3-state Potts chain, with J₁, J₂ and J₄

Each site of an infinite chain has a colour s, which is a, b or c. The energy is the sum over i of w = J₁δ(sᵢ₋₁, sᵢ) + J₂δ(sᵢ₋₂, sᵢ) + J₄δ(sᵢ₋₄, sᵢ). Bound the least energy per site, E₀, over all sequences, for (J₁, J₂, J₄) = (1, 2, −2), (−2, 1, 2), (8, 7, −1) and (2, −1, 2).

The colours are equivalent, so after each step they are renamed in order of first appearance in the state. A sequence is a walk v → v′ on 14 states, the last four symbols, and w(x) is the cost of appending x. For any function u, u(v′) − u(v) telescopes, so E₀ ≥ min [w + u(v′) − u(v)] over all steps. Any cycle's mean cost is an upper bound, and the best u reaches the minimum mean cycle.

For (1, 2, −2), no step is cheaper than appending a to aabb, so E₀ ≥ −2. Howard's policy iteration chooses one step p from each state, at first the cheapest. It keeps the best cycle, reroutes the states that miss it, and solves u(v) = w − (cycle mean) + u(v′) along p. The next round takes the steps of least w + u(v′). The table gives each round's p, after rerouting, and its u.

v | w(a) | w(b) | w(c) | p₁ | u₁ | p₂ | u₂ | p₃ | u₃
aaaa | 1 | 0 | 0 | b | 33/4 | b | 7/2 | b | 7/2
aaab | 0 | 1 | 0 | a | 13/2 | c | 7/4 | c | 7/4
aaba | −1 | 2 | 0 | a | 19/4 | c | 15/4 | a | 9/4
aabb | −2 | 3 | 0 | c | 3/2 | c | 3/2 | c | 3/2
aabc | −2 | 2 | 1 | a | 0 | a | 0 | a | 0
abaa | 1 | 0 | 0 | b | 4 | c | 3/2 | c | 3/2
abab | 0 | 1 | 0 | c | 15/4 | c | 15/4 | c | 15/4
abac | 0 | 0 | 1 | b | 2 | b | 2 | b | 2
abba | −1 | 2 | 0 | a | 9/4 | c | 7/4 | c | 7/4
abbb | −2 | 3 | 0 | a | 25/4 | a | 3/2 | a | 3/2
abbc | −2 | 2 | 1 | a | −1/4 | a | −1/4 | a | −1/4
abca | −1 | 0 | 2 | a | 1/4 | a | 1/4 | a | 1/4
abcb | −2 | 1 | 2 | a | 7/4 | a | 7/4 | a | 7/4
abcc | −2 | 0 | 3 | a | −1/2 | a | −1/2 | a | −1/2

Gaps are relative to the full range of the energy per site, from the minimum to the maximum mean cycle, 7/2.
Round 1: repeating (aabc) gives E₀ ≤ −7/4. The worst step, aaab → aabc, gives E₀ ≥ −13/2, a gap of 136%.
Round 2: repeating (aabc) gives E₀ ≤ −7/4. The worst step, aaba → abaa, gives E₀ ≥ −1 + 3/2 − 15/4 = −13/4, a gap of 43%.
Round 3: repeating (aabc) gives E₀ ≤ −7/4. Take u = u₃. Then no excess Δ = w + u(v′) − u(v) + 7/4 is negative:

v | u | Δ(a) | Δ(b) | Δ(c)
aaaa | 7/2 | 11/4 | 0 | 0
aaab | 7/4 | 9/4 | 5/2 | 0
aaba | 9/4 | 0 | 21/4 | 3/2
aabb | 3/2 | 0 | 19/4 | 0
aabc | 0 | 0 | 11/2 | 9/4
abaa | 3/2 | 11/4 | 2 | 0
abab | 15/4 | 7/4 | 1/2 | 0
abac | 2 | 3/2 | 0 | 1/4
abba | 7/4 | 1/2 | 17/4 | 0
abbb | 3/2 | 0 | 27/4 | 2
abbc | −1/4 | 0 | 25/4 | 9/2
abca | 1/4 | 0 | 7/4 | 21/4
abcb | 7/4 | 0 | 5/2 | 23/4
abcc | −1/2 | 0 | 4 | 27/4

Δ vanishes along abca → abcc → abbc → aabc → abca, which repeats (aabc), so E₀ = (J₁ + 4J₄)/4 = −7/4. No other cycle ties. Now vary J₂ alone. As E₀ is concave, certificates at the crossings and limits (not shown) prove the whole table.

a ground state | E₀ | range
(ab) | J₂ − 2 | J₂ ≤ 0
(abac) | (J₂ − 4)/2 | 0 ≤ J₂ ≤ 1/2
(aabc) | −7/4 | J₂ ≥ 1/2

For (−2, 1, 2), no step is cheaper than appending b to aaab, so E₀ ≥ −2.

v | w(a) | w(b) | w(c) | p₁ | u₁ | p₂ | u₂ | p₃ | u₃
aaaa | 1 | 0 | 0 | b | 0 | b | 0 | b | 0
aaab | 3 | −2 | 0 | b | −1 | b | −1 | b | −1
aaba | 0 | 1 | 0 | a | 3 | c | 0 | c | 0
aabb | 2 | −1 | 0 | b | 0 | b | 0 | b | 0
aabc | 2 | 1 | −2 | c | −1 | c | −1 | c | −1
abaa | 1 | 0 | 0 | b | 2 | c | 0 | c | 0
abab | 3 | −2 | 0 | b | 1 | c | 0 | b | −1
abac | 3 | 0 | −2 | c | −1 | c | −1 | c | −1
abba | 0 | 1 | 0 | a | 1 | c | 0 | c | 0
abbb | 2 | −1 | 0 | b | 0 | b | 0 | b | 0
abbc | 2 | 1 | −2 | c | −1 | c | −1 | c | −1
abca | 0 | 0 | 1 | a | 1 | a | 1 | a | 1
abcb | 2 | −2 | 1 | b | 1 | b | −1 | b | −1
abcc | 2 | 0 | −1 | c | 0 | c | 0 | c | 0

Gaps are relative to the full range, 4.
Round 1: repeating (aaaabbbb) gives E₀ ≤ −1. The worst step, aaba → abac, gives E₀ ≥ −1 − 3 = −4, a gap of 75%.
Round 2: repeating (aaaabbbb) gives E₀ ≤ −1. The worst step, abab → abaa, gives E₀ ≥ −2, a gap of 25%.
Round 3: repeating (aaaabbbb) gives E₀ ≤ −1. Take u = u₃. Then no excess Δ = w + u(v′) − u(v) + 1 is negative:

v | u | Δ(a) | Δ(b) | Δ(c)
aaaa | 0 | 2 | 0 | 0
aaab | −1 | 5 | 0 | 1
aaba | 0 | 1 | 1 | 0
aabb | 0 | 3 | 0 | 0
aabc | −1 | 5 | 2 | 0
abaa | 0 | 2 | 1 | 0
abab | −1 | 4 | 0 | 1
abac | −1 | 4 | 3 | 0
abba | 0 | 1 | 2 | 0
abbb | 0 | 2 | 0 | 0
abbc | −1 | 3 | 3 | 0
abca | 1 | 0 | 1 | 0
abcb | −1 | 3 | 0 | 2
abcc | 0 | 2 | 1 | 0

Δ vanishes along abbc → aabb → abbc, which repeats (aabbcc), so E₀ = J₁/2 = −1. Other cycles, such as (aaaabbbb) and (aaabbbccc), have no excess either. In all, 8 steps on 5 states lie on such cycles. The largest eigenvalue of their adjacency matrix is the root 1.5664 of x⁴ − x² − x − 2, whose logarithm, 0.449, is the residual entropy per site. Now vary J₂ alone.

a ground state | E₀ | range
(a) | J₂ | J₂ ≤ −3
(aaaabbbb) | (J₂ − 3)/2 | −3 ≤ J₂ ≤ 1
(aabbcc) | −1 | J₂ ≥ 1

For (8, 7, −1), no step is cheaper than appending a to aabb, so E₀ ≥ −1.

v | w(a) | w(b) | w(c) | p₁ | u₁ | p₂ | u₂
aaaa | 14 | 0 | 0 | b | −1 | b | −1
aaab | 6 | 8 | 0 | c | −1 | c | −1
aaba | 7 | 7 | 0 | c | 0 | c | 0
aabb | −1 | 15 | 0 | a | −2 | a | −2
aabc | −1 | 7 | 8 | a | −1 | a | −1
abaa | 14 | 0 | 0 | b | −1 | c | −2
abab | 6 | 8 | 0 | c | 0 | c | 0
abac | 6 | 0 | 8 | b | 0 | b | 0
abba | 7 | 7 | 0 | c | −1 | c | −1
abbb | −1 | 15 | 0 | a | −2 | a | −2
abbc | −1 | 7 | 8 | a | −2 | a | −2
abca | 7 | 0 | 7 | b | 0 | b | 0
abcb | −1 | 8 | 7 | a | −1 | a | −1
abcc | −1 | 0 | 15 | a | −3 | a | −3

Gaps are relative to the full range, 14.
Round 1: repeating (abc) gives E₀ ≤ 0. The worst step, abaa → abbc, gives E₀ ≥ −2 + 1 = −1, a gap of 7.1%.
Round 2: repeating (abc) gives E₀ ≤ 0. Take u = u₂. Then no excess Δ = w + u(v′) − u(v) is negative:

v | u | Δ(a) | Δ(b) | Δ(c)
aaaa | −1 | 14 | 0 | 0
aaab | −1 | 7 | 7 | 0
aaba | 0 | 5 | 7 | 0
aabb | −2 | 0 | 15 | 0
aabc | −1 | 0 | 7 | 6
abaa | −2 | 14 | 1 | 0
abab | 0 | 6 | 6 | 0
abac | 0 | 5 | 0 | 5
abba | −1 | 6 | 8 | 0
abbb | −2 | 0 | 16 | 1
abbc | −2 | 0 | 9 | 8
abca | 0 | 4 | 0 | 6
abcb | −1 | 0 | 7 | 8
abcc | −3 | 0 | 2 | 16

Δ vanishes along abca → abca, which repeats (abc), so E₀ = 0. No other cycle ties. Now vary J₂ alone.

a ground state | E₀ | range
(ab) | J₂ − 1 | J₂ ≤ 0
(abac) | (J₂ − 2)/2 | 0 ≤ J₂ ≤ 2
(abc) | 0 | J₂ ≥ 2

For (2, −1, 2), no step is cheaper than appending b to aaba, so E₀ ≥ −1.

v | w(a) | w(b) | w(c) | p₁ | u₁
aaaa | 3 | 0 | 0 | b | 0
aaab | 1 | 2 | 0 | c | −1/2
aaba | 4 | −1 | 0 | b | −1/2
aabb | 2 | 1 | 0 | c | −1/2
aabc | 2 | −1 | 2 | b | −1
abaa | 3 | 0 | 0 | b | −1/2
abab | 1 | 2 | 0 | c | 0
abac | 1 | 0 | 2 | b | −1/2
abba | 4 | −1 | 0 | b | −1
abbb | 2 | 1 | 0 | c | 0
abbc | 2 | −1 | 2 | b | −1
abca | 4 | 0 | −1 | c | −1
abcb | 2 | 2 | −1 | c | −1/2
abcc | 2 | 0 | 1 | b | −1/2

Round 1: repeating (ababcacabcbc) gives E₀ ≤ −1/2. Take u = u₁. Then no excess Δ = w + u(v′) − u(v) + 1/2 is negative:

v | u | Δ(a) | Δ(b) | Δ(c)
aaaa | 0 | 7/2 | 0 | 0
aaab | −1/2 | 3/2 | 5/2 | 0
aaba | −1/2 | 9/2 | 0 | 1/2
aabb | −1/2 | 2 | 2 | 0
aabc | −1 | 5/2 | 0 | 3
abaa | −1/2 | 4 | 0 | 0
abab | 0 | 3/2 | 2 | 0
abac | −1/2 | 3/2 | 0 | 5/2
abba | −1 | 5 | 0 | 1/2
abbb | 0 | 2 | 3/2 | 0
abbc | −1 | 5/2 | 0 | 3
abca | −1 | 5 | 1/2 | 0
abcb | −1/2 | 5/2 | 5/2 | 0
abcc | −1/2 | 2 | 0 | 2

Δ vanishes along abac → abca → abcb → abab → abac, which repeats (ababcacabcbc), so E₀ = J₂/2 = −1/2. No other cycle ties. Now vary J₂ alone.

a ground state | E₀ | range
(ab) | 2 + J₂ | J₂ ≤ −4
(ababcacabcbc) | J₂/2 | −4 ≤ J₂ ≤ 0
(abc) | 0 | J₂ ≥ 0